Binary alloy on the hcp lattice, with V₁, V₁′, V₂, V₄ and V₄′

The infinite hcp lattice consists of the integer points (x, y, z) with x − y ≡ 0 mod 3 for even z and x − y ≡ 1 mod 3 for odd z, with metric R² = x² + xy + y² + 2z². Each site has an occupation n = 0 or 1, and H = Σ V nᵢnⱼ, counting each pair once, with couplings labelled by symmetry class. A solute atom has n = 1, and a host atom n = 0.

class | R² | example | pairs per site
1 | 3 | (0,0,0) to (1,1,0), Δz = 0 | 3
1′ | 3 | (0,0,0) to (1,0,1), Δz = ±1 | 3
2 | 6 | (0,0,0) to (0,2,1) | 3
4 | 9 | (0,0,0) to (2,1,1), Δz = ±1 | 6
4′ | 9 | (0,0,0) to (3,0,0), Δz = 0 | 3

Bound the least energy per site E₀ at each concentration θ from 0 to 1/2, for (V₁, V₁′, V₂, V₄, V₄′) = (10, 7, −5, 3, 3), (5, 5, 1, 3, −3), (3, 2, 1, −1, 1) and (5, 4, 3, 3, 1).

With spatial averages θ = ⟨n⟩ and P = ⟨nᵢnⱼ⟩, the energy per site is E = 3V₁P₁ + 3V₁′P₁′ + 3V₂P₂ + 6V₄P₄ + 3V₄′P₄′. An inequality that holds in every state of a small cluster can be averaged over all the cluster's symmetry images. That makes it a linear constraint on these moments in any configuration, periodic or not. Below, a, b, c, … are the values on a cluster's sites, in order, and brackets give the classes of their pairs. Coexisting domains of two structures attain the chord between their points (θ, E). Kanamori's method proves a chord to be E₀ by writing E minus the chord as a sum of nonnegative terms.

For (10, 7, −5, 3, 3), E = 30P₁ + 21P₁′ − 15P₂ + 18P₄ + 9P₄′. A search of periodic cells suggests these structures, with moments (θ, P₁, P₁′, P₂, P₄, P₄′):
I: the pure host; (0, 0, 0, 0, 0, 0); E = 0
II: solute atoms only at (0,0,0), (0,2,1), with periods (0,0,2), (2,2,0), (−2,4,0) (8-site cell, D0₁₉ order); (1/4, 0, 0, 1/4, 0, 0); E = −15/4
III: solute atoms only where x + y ≡ 0 mod 2 (4-site cell, B19 order); (1/2, 1/6, 1/6, 1/2, 1/6, 1/6); E = 11/2

On the pair a (0,0,0), b (0,2,1) [in class 2], L₁ = ⟨b(1−a)⟩ = θ − P₂ ≥ 0.
Chord I–II is exact, as E + 15θ = 15L₁ + 30P₁ + 21P₁′ + 18P₄ + 9P₄′ ≥ 0.
On the right triangle a (0,0,0), b (3,0,0), c (1,0,1) [ac in class 1′; bc in 2; ab in 4′], the integer N = a+b−c has ⟨N⟩ = θ and ⟨N²⟩ = 3θ − 2P₁′ − 2P₂ + 2P₄′, so N(N−1) ≥ 0 gives L₂ = θ − P₁′ − P₂ + P₄′ ≥ 0.
On (0,0,0), (3,0,0), (0,2,1) [ac in 2; bc in 4; ab in 4′], (b+c−a)(b+c−a−1) ≥ 0 gives L₃ = θ − P₂ + P₄ − P₄′ ≥ 0.
On the rhombus a (0,0,0), b (1,1,0), c (0,−1,1), d (1,0,1) [ab, cd in 1; ac, ad, bd in 1′; bc in 4], N = a+b+c+d has ⟨N⟩ = 4θ and ⟨N²⟩ = 4θ + 4P₁ + 6P₁′ + 2P₄, so (N−1)(N−2) ≥ 0 gives L₄ = 1 − 4θ + 2P₁ + 3P₁′ + P₄ ≥ 0.
On the tetrahedron a (0,0,0), b (1,1,0), c (−1,2,0), d (0,−1,1) [ab, ac, bc in 1; ad in 1′; bd, cd in 4], N = a+b+c+d has ⟨N⟩ = 4θ and ⟨N²⟩ = 4θ + 6P₁ + 2P₁′ + 4P₄, so (N−1)(N−2) ≥ 0 gives L₅ = 1 − 4θ + 3P₁ + P₁′ + 2P₄ ≥ 0.
Chord II–III is exact, as E − (37θ − 13) = 4L₁ + 10L₂ + L₃ + 9L₄ + 4L₅ ≥ 0.

The formation energies E − 63θ are −39/2 (II) and −26 (III). A linear program at fixed θ also bounds E₀, starting from the range that the one-site moment leaves each term alone (Fréchet's inequalities). The table gives its bound at the θ of II and III as larger clusters are admitted, and the worst gap there, relative to the 41/4 by which III beats a random arrangement with the same θ, which has E = 63/4.

θ | 1/4 | 1/2 | gap
each term alone (Fréchet) | −15/4 | −15/2 | 127%
plus L on ≤ 3 sites | −15/4 | −15/2 | 127%
plus L on ≤ 4 sites | −15/4 | 11/2 | 0

For (5, 5, 1, 3, −3), E = 15P₁ + 15P₁′ + 3P₂ + 18P₄ − 9P₄′. The candidates are:
I: θ = 0, E = 0
IV: solute atoms only where 2x + 3z ≡ 1 mod 6 (6-site cell, space group P-62m); (1/6, 0, 0, 0, 0, 1/6); E = −3/2
V: solute atoms only where 2x + 3z ≡ 0, 2 mod 6 (6-site cell, space group P-62m); (1/3, 1/6, 0, 0, 0, 1/3); E = −1/2
VI: solute atoms only where z ≡ 0 mod 2 (2-site cell, space group P-6m2); (1/2, 1/2, 0, 0, 0, 1/2); E = 3

Chord I–IV is exact, as E + 9θ = 9L₃ + 15P₁ + 15P₁′ + 12P₂ + 9P₄ ≥ 0.
On the regular octahedron a (0,0,0), b (1,1,0), c (−1,2,0), d (1,0,1), e (−1,1,1), f (0,2,1) [ab, ac, bc, de, df, ef in 1; ad, ae, bd, bf, ce, cf in 1′; af, be, cd in 2], N = a+b+c+d+e+f has ⟨N⟩ = 6θ and ⟨N²⟩ = 6θ + 12P₁ + 12P₁′ + 6P₂, so (N−1)(N−2) ≥ 0 gives L₆ = 1 − 6θ + 6P₁ + 6P₁′ + 3P₂ ≥ 0.
Chord IV–V is exact, as E − (6θ − 5/2) = 9L₃ + (5/2)L₆ + (9/2)P₂ + 9P₄ ≥ 0.
On (0,0,0), (0,3,0), (1,0,1) [ac in 1′; bc in 4; ab in 4′], (b+c−a)(b+c−a−1) ≥ 0 gives L₇ = θ − P₁′ + P₄ − P₄′ ≥ 0.
Chord V–VI is exact, as E − (21θ − 15/2) = (15/2)L₄ + 9L₇ + (3/2)P₁′ + 3P₂ + (3/2)P₄ ≥ 0.
The formation energies E − 42θ are −17/2 (IV), −29/2 (V) and −18 (VI). At θ = 1/2 the linear program's bound, with Fréchet's inequalities always kept, drops from 3 to 1/2 without L₄ and 27/14 without L₇. No other single L matters there.

For (3, 2, 1, −1, 1), E = 9P₁ + 6P₁′ + 3P₂ − 6P₄ + 3P₄′. The candidates are:
I: θ = 0, E = 0
VII: solute atoms only where 4x − y ≡ 0, 7 mod 18 (12-site cell, space group P2₁/m); (1/6, 0, 0, 0, 1/12, 0); E = −1/2
VIII: solute atoms only where x − y ≡ 0, 4 mod 9 (6-site cell, space group Cmcm); (1/3, 1/9, 0, 1/9, 2/9, 0); E = 0
IX: solute atoms only where x + y + z ≡ 0 mod 2 (4-site cell, space group Pmmn); (1/2, 1/6, 1/3, 0, 1/3, 1/6); E = 2

On (0,0,0), (−1,2,0), (2,1,1) [ab in 1; ac, bc in 4], (a+b−c)(a+b−c−1) ≥ 0 gives L₈ = θ + P₁ − 2P₄ ≥ 0.
Chord I–VII is exact, as E + 3θ = 3L₈ + 6P₁ + 6P₁′ + 3P₂ + 3P₄′ ≥ 0.
Chord VII–VIII is exact, as E − (3θ − 1) = L₆ + 3L₈ + 3P₄′ ≥ 0.
On (0,0,0), (3,0,0), (0,3,0) [all pairs in class 4′], (a+b+c−1)(a+b+c−2) ≥ 0 gives L₉ = 1 − 3θ + 3P₄′ ≥ 0.
On the sites of L₆, N = a+b+c+d+e+f has ⟨N⟩ = 6θ and ⟨N²⟩ = 6θ + 12P₁ + 12P₁′ + 6P₂, so (N−2)(N−3) ≥ 0 gives L₁₀ = 1 − 4θ + 2P₁ + 2P₁′ + P₂ ≥ 0.
Chord VIII–IX is exact, as E − (12θ − 4) = 3L₈ + L₉ + 3L₁₀ ≥ 0.
The formation energies E − 15θ are −3 (VII), −5 (VIII) and −11/2 (IX). At θ = 1/2 the linear program's bound drops from 2 to 1/2 without L₈, 3/2 without L₉ and 1 without L₁₀. No other single L matters there.

For (5, 4, 3, 3, 1), E = 15P₁ + 12P₁′ + 9P₂ + 18P₄ + 3P₄′. The candidates are:
I: θ = 0, E = 0
X: solute atoms only at (1,0,1), with periods (0,0,2), (2,2,0), (−2,4,0) (8-site cell, space group P-6m2); (1/8, 0, 0, 0, 0, 0); E = 0
XI: solute atoms only where 2x + 2y + z ≡ 1 mod 4 (4-site cell, space group Imm2); (1/4, 1/12, 0, 0, 0, 1/12); E = 3/2
XII: solute atoms only at (0,0,0), (1,1,0), (0,3,0), with periods (0,0,2), (2,2,0), (−2,4,0) (8-site cell, space group P-6m2); (3/8, 1/4, 0, 0, 0, 1/4); E = 9/2
VI: θ = 1/2, E = 9

Chord I–X is exact, as E = 15P₁ + 12P₁′ + 9P₂ + 18P₄ + 3P₄′ ≥ 0.
On a (0,0,0), b (1,1,0), c (−1,2,0), d (0,3,0), e (1,0,1), f (−1,1,1), g (2,1,1), k (0,2,1) [ab, ac, bc, bd, cd, ef, eg, ek, fk, gk in 1; ae, af, be, bg, bk, cf, ck, dk in 1′; ak, bf, ce, dg in 2; ag, cg, de, df in 4; ad, fg in 4′], N = a+b+c+d+e+f+g+k has ⟨N⟩ = 8θ and ⟨N²⟩ = 8θ + 20P₁ + 16P₁′ + 8P₂ + 8P₄ + 4P₄′, so (N−1)(N−2) ≥ 0 gives L₁₁ = 1 − 8θ + 10P₁ + 8P₁′ + 4P₂ + 4P₄ + 2P₄′ ≥ 0.
Chord X–XI is exact, as E − (12θ − 3/2) = (3/2)L₁₁ + 3P₂ + 12P₄ ≥ 0.
On the sites of L₁₁, N = a+b+c+d+e+f+g+k has ⟨N⟩ = 8θ and ⟨N²⟩ = 8θ + 20P₁ + 16P₁′ + 8P₂ + 8P₄ + 4P₄′, so (N−2)(N−3) ≥ 0 gives L₁₂ = 3 − 16θ + 10P₁ + 8P₁′ + 4P₂ + 4P₄ + 2P₄′ ≥ 0.
Chord XI–XII is exact, as E − (24θ − 9/2) = (3/2)L₁₂ + 3P₂ + 12P₄ ≥ 0.
On the tetrahedron a (0,0,0), b (0,3,0), c (1,0,1), d (−1,1,1) [cd in 1; ac, ad in 1′; bc, bd in 4; ab in 4′], N = a+b+c+d has ⟨N⟩ = 4θ and ⟨N²⟩ = 4θ + 2P₁ + 4P₁′ + 4P₄ + 2P₄′, so (N−1)(N−2) ≥ 0 gives L₁₃ = 1 − 4θ + P₁ + 2P₁′ + 2P₄ + P₄′ ≥ 0.
On the tetrahedron a (0,0,0), b (−2,1,0), c (1,0,1), d (0,2,1) [ab, cd in 1; ac in 1′; ad in 2; bc, bd in 4], N = a+b+c+d has ⟨N⟩ = 4θ and ⟨N²⟩ = 4θ + 4P₁ + 2P₁′ + 2P₂ + 4P₄, so (N−1)(N−2) ≥ 0 gives L₁₄ = 1 − 4θ + 2P₁ + P₁′ + P₂ + 2P₄ ≥ 0.
Chord XII–VI is exact, as E − (36θ − 9) = 3L₁₃ + 6L₁₄ + 3P₂ ≥ 0.
The formation energies E − 57θ are −57/8 (X), −51/4 (XI), −135/8 (XII) and −39/2 (VI). At θ = 1/2 the linear program's bound drops from 9 to 8 without L₁₃ and 15/2 without L₁₄. No other single L matters there.

The searches whose results were kept took 0.1 s, with candidate clusters and inequalities already listed.